Levels of the one-dimensional well sech(x) + sech²(x), from integrals of the potential

On the whole line, H = −d²/dx² − g v(x), with v = sech(x) + sech²(x). Write its levels as −κ², with κ₁ > κ₂ > …. Bound κ₁ for g = 0.08, 0.25, 0.56, 1, 2 and 5, using only integrals of v and its derivatives. Relative errors are in brackets.

Bounds are rounded outwards (lower ones down, upper ones up). Percentages come from the printed numbers.

The Faddeev–Zakharov trace identities say that Σκ = I₁ + m₀, Σκ³ = I₃ − 3m₂, Σκ⁵ = I₅ + 5m₄ and Σκ⁷ = I₇ − 7m₆. The I are the Korteweg–de Vries integrals below, and mₙ = −∫₀^∞ kⁿ ln|t(k)| dk/π, where t is the transmission amplitude. Since |t| ≤ 1, the mₙ are moments of a positive measure, and dropping them gives bounds that alternate in direction.

Here v′ = −(1 + 2 sech(x)) sech(x) tanh(x) and v″ = (−1 + 2 tanh²(x) − 2 sech(x) + 6 sech(x) tanh²(x)) sech(x). Over the whole line, and enclosed in interval arithmetic,
∫v = 2 + π ≈ 5.1415927
∫v² = 10/3 + π ≈ 6.4749260
∫v³ = 76/15 + 13π/8 ≈ 10.171755
∫v⁴ = 908/105 + 11π/4 ≈ 17.286999
∫v′² = 26/15 + π/2 ≈ 3.3041297
∫vv′² = 68/35 + 5π/8 ≈ 3.9063526
∫v″² = 418/105 + π ≈ 7.1225450

I₁ = (1/4)∫gv ≈ 1.2853982g
I₃ = (3/16)∫g²v² ≈ 1.2140486g²
I₅ = (5/32)∫(g³v³ − g²v′²/2) ≈ 1.5893367g³ − 0.25813513g²
I₇ = (35/256)∫(g⁴v⁴ − 2g³vv′² + g²v″²/5) ≈ 2.3634569g⁴ − 1.0681433g³ + 0.19475709g²

For g ≤ 0.56 there is exactly one level: I₁ > 0 requires one, a wall at x = 0 removes at most one, and a validated node count finds none on either side of it. So κ₁ lies above I₁ and I₅^(1/5) (if I₅ > 0), and below I₃^(1/3) and I₇^(1/7). Cauchy–Schwarz does better: m₂² ≤ m₀m₄ raises the lower bound, and m₄² ≤ m₂m₆ lowers the upper one. Errors are measured from the middle of the node count's interval.
- g = 0.08: the four integrals are about 0.102832, 0.00776991, −0.000838324 and 0.000796363. So κ₁ is above 0.102 (39%), and below 0.199 (20%) and 0.361 (117%). Cauchy–Schwarz leaves 0.124 (26%) to 0.188 (13%), and node counting gives 0.1664 < κ₁ < 0.1665.
- g = 0.25: the four integrals are about 0.321350, 0.0758780, 0.00869994 and 0.00471483. So κ₁ is above 0.321 (22%) and 0.387 (5.6%), and below 0.424 (3.5%) and 0.466 (14%). Cauchy–Schwarz leaves 0.397 (3.1%) to 0.4153 (1.3%), and node counting gives 0.40980 < κ₁ < 0.40981.
- g = 0.56: the four integrals are about 0.719823, 0.380726, 0.198162 and 0.105927. So κ₁ is above 0.7198 (0.60%) and 0.72344 (0.098%), and below 0.72478 (0.087%) and 0.7257 (0.21%). Cauchy–Schwarz leaves 0.72372 (0.059%) to 0.72428 (0.018%), and node counting gives 0.724150 < κ₁ < 0.724151.

With any number of levels, κ₁³ ≤ I₃, κ₁⁷ ≤ I₇ and κ₁² ≥ I₅/I₃. If κ₁³ has to exceed I₃/2, then κ₁⁵ + (I₃ − κ₁³)^(5/3) ≥ I₅ is stronger.
- g = 1: the four integrals are about 1.28540, 1.21405, 1.33120 and 1.49007. So κ₁ is below 1.0668 (0.77%) and 1.058630 (0.0032%), and above 1.047 (1.1%) and 1.05846 (0.013%). As I₁ exceeds the best upper bound, there are at least two levels. Node counting gives 1.058595 < κ₁ < 1.058597, and numerically κ ≈ 1.0586 and 0.29359, whose cubes make up 99.8% of I₃.
- g = 2: the four integrals are about 2.57080, 4.85619, 11.6822 and 30.0492. So κ₁ is below 1.694 (4.3%) and 1.6260 (0.13%), and above 1.551 (4.5%) and 1.62363 (0.018%). As I₁ exceeds the best upper bound, there are at least two levels. Node counting gives 1.623927 < κ₁ < 1.623928, and numerically κ ≈ 1.6239, 0.82773 and 0.17372, whose cubes make up 99.97% of I₃.
- g = 5: the four integrals are about 6.42699, 30.3512, 192.214 and 1348.51. So κ₁ is below 3.12 (13%) and 2.800 (1.2%), and above 2.51 (9.3%) and 2.66 (3.9%). As I₁ exceeds twice the best upper bound, there are at least three levels. Node counting gives 2.7665 < κ₁ < 2.7666, and numerically κ ≈ 2.76656, 1.94329, 1.19007 and 0.533872, whose cubes make up all but at most 0.01% of I₃.